Critical couplings of the tail 1/r⁸ with interior 2/r − 1, from Birman–Schwinger traces

In the continuum in three dimensions, H = −∇² − g v(r) (ħ = 1, mass ½), with v(r) = 2/r − 1 for r < 1 and v(r) = 1/r⁸ beyond. Bound states with ℓ = 0 appear at couplings g₁ < g₂ < …. Bound the first two from the sums Tₙ = Σⱼ gⱼ⁻ⁿ, then repeat for ℓ = 1 and for ℓ = 2.

Bounds are rounded outwards (lower ones down, upper ones up). Percentages come from the printed numbers.

At zero energy and r < 1 the radial function is f, with f″ + 2f′/r = −g v f and f(0) = 1, and for r > 1 the decaying radial function is h/r, with h″ = −g v h and h(∞) = 1. They match when the Jost function D(g) = f h + (f′h − f h′), at r = 1, vanishes. In f = Σ(−g)ⁿfₙ and h = Σ(−g)ⁿhₙ, each order multiplies by v and then turns r^p into r^(p+2)/((p + 2)(p + 3)) inside, and r^(−p) into r^(2−p)/((p − 2)(p − 1)) outside. With D = Σ(−g)ⁿdₙ:

f₁ = r − r²/6 and h₁ = 1/(42r⁶), so at r = 1, f₁ = 5/6, f₁′ = 2/3, h₁′ = −1/7
d₁ = 3/2 + 1/6 = 5/3 ≈ 1.666667
f₂ = r²/3 − r³/9 + r⁴/120 and h₂ = 1/(6552r¹²), so at r = 1, f₂ = 83/360, f₂′ = 11/30, h₂′ = −1/546
d₂ = 43/72 + 13/84 + 1/504 = 95/126 ≈ 0.7539683
f₃ = r³/18 − r⁴/36 + 23r⁵/5400 − r⁶/5040 and h₃ = 1/(2240784r¹⁸), so at r = 1, f₃ = 2407/75600, f₃′ = 143/1890, h₃′ = −1/124488
d₃ = 43/400 + 713/15120 + 23/13104 + 1/117936 = 1267/8100 ≈ 0.1564198
d₄ = 437467/23528232, d₅ ≈ 0.001432946, d₆ ≈ 0.00007745631

Decimals are shown rounded, and later steps use unrounded values. D is the determinant Π(1 − g/gⱼ) of a positive kernel, so T₁ = d₁, T₂ = d₁T₁ − 2d₂, and so on by Newton's identities:

T₂ = 25/9 − 95/63 = 80/63 ≈ 1.269841
T₃ = 400/189 − 475/378 + 1267/2700 = 2791/2100 ≈ 1.329048
T₄ = 2791/1260 − 3800/3969 + 1267/4860 − 437467/5882058 = 7078007/4901715 ≈ 1.443986
T₅ ≈ 1.579388, T₆ ≈ 1.729795

Positivity means Tₙ^(−1/n) < g₁ < Tₙ₋₁/Tₙ. By Bonferroni's inequalities, the first zero of D cut off at order n is a lower bound for odd n and an upper one for even n. A validated node count gives 0.91272732 < g₁ < 0.91272733, and brackets give each printed bound's relative error, from the middle of that interval.

n | Tₙ^(−1/n) | Tₙ₋₁/Tₙ | zero at order n
1 | 0.600 (34%) | none | 0.600 (34%)
2 | 0.887 (2.8%) | 1.313 (44%) | none
3 | 0.9095 (0.35%) | 0.956 (4.7%) | 0.895 (1.9%)
4 | 0.91224 (0.053%) | 0.9205 (0.85%) | 0.9142 (0.16%)
5 | 0.912645 (0.0090%) | 0.9143 (0.17%) | 0.912658 (0.0076%)
6 | 0.912712 (0.0017%) | 0.91305 (0.035%) | 0.9127299 (0.00028%)

Four traces also define a 2×2 Ritz problem, (T₁ − gT₂)(T₃ − gT₄) = (T₂ − gT₃)², or g² − 10.68849g + 8.958307 = 0. Its roots G₁ ≈ 0.91676 and G₂ ≈ 9.7717 give g₁ ≤ 0.9168, 1.9 times closer than T₃/T₄, and g₂ ≤ 9.78. Taking G₂⁻⁴ ≈ 0.000110 out of T₄ raises that trace's bound from 0.912240 to g₁ ≥ 0.912257, which removes 3.5% of its error. Taking G₁⁻² ≈ 1.1898 out of T₂ gives g₂ ≥ 3.53, which is 18% below the node count's g₂ ≈ 4.2805.

For ℓ = 1, the divisors are (p + 2)(p + 5) and (p − 2)(p + 1), and D = f h + (f′h − f h′)/3:
f₁ = r/2 − r²/10 and h₁ = 1/(54r⁶), so at r = 1, f₁ = 2/5, f₁′ = 3/10, h₁′ = −1/9
d₁ = 1/2 + 1/18 = 5/9 ≈ 0.5555556
f₂ = r²/10 − 7r³/180 + r⁴/280 and h₂ = 1/(9720r¹²), so at r = 1, f₂ = 163/2520, f₂′ = 41/420, h₂′ = −1/810
d₂ = 7/72 + 13/540 + 1/1944 = 148/1215 ≈ 0.1218107
f₃ = r³/90 − 2r⁴/315 + 29r⁵/25200 − r⁶/15120 and h₃ = 1/(3674160r¹⁸), so at r = 1, f₃ = 221/37800, f₃′ = 67/5040, h₃′ = −1/204120
d₃ = 37/3600 + 571/136080 + 7/32400 + 1/524880 = 2699/183708 ≈ 0.01469179
d₄ = 654539/578680200
T₂ = 25/81 − 296/1215 = 79/1215 ≈ 0.06502058
T₃ = 79/2187 − 148/2187 + 2699/61236 = 767/61236 ≈ 0.01252531
T₄ = 3835/551124 − 11692/1476225 + 13495/1653372 − 654539/144670050 = 77429/28934010 ≈ 0.002676055
Then g² − 39.28055g + 159.5560 = 0, so 4.396 ≤ g₁ ≤ 4.61 and, from T₃, 7.6 ≤ g₂ ≤ 34.7.

For ℓ = 2, the divisors are (p + 2)(p + 7) and (p − 2)(p + 3), and D = f h + (f′h − f h′)/5:
f₁ = r/3 − r²/14 and h₁ = 1/(66r⁶), so at r = 1, f₁ = 11/42, f₁′ = 4/21, h₁′ = −1/11
d₁ = 3/10 + 1/30 = 1/3 ≈ 0.3333333
f₂ = r²/21 − 5r³/252 + r⁴/504 and h₂ = 1/(13464r¹²), so at r = 1, f₂ = 5/168, f₂′ = 11/252, h₂′ = −1/1122
d₂ = 97/2520 + 43/4620 + 1/3960 = 37/770 ≈ 0.04805195
f₃ = r³/252 − 11r⁴/4536 + r⁵/2100 − r⁶/33264 and h₃ = 1/(5574096r¹⁸), so at r = 1, f₃ = 709/356400, f₃′ = 157/35640, h₃′ = −1/309672
d₃ = 31/10800 + 17/15120 + 13/188496 + 1/1211760 = 12313/3029400 ≈ 0.004064501
d₄ = 12805/55637736
T₂ = 1/9 − 37/385 = 52/3465 ≈ 0.01500722
T₃ = 52/10395 − 37/2310 + 12313/1009800 = 2777/2356200 ≈ 0.001178593
T₄ = 2777/7068600 − 962/1334025 + 12313/9088200 − 12805/13909434 ≈ 0.0001059738
Then g² − 87.62029g + 832.8605 = 0, so 9.85 ≤ g₁ ≤ 10.85 and, from T₃, 13.6 ≤ g₂ ≤ 76.8.

In these two cases node counts give g₁ ≈ 4.4350 and 10.088, and g₂ ≈ 10.499 and 18.882, so g₂/g₁ goes from 4.69 to 2.37 and 1.87. Bargmann's 1/T₁ now falls short of g₁ by 59% and 70%, and T₂^(−1/2) by 12% and 19%. Since 9.78 < 9.85, the second ℓ = 0 level binds before the first ℓ = 2 level.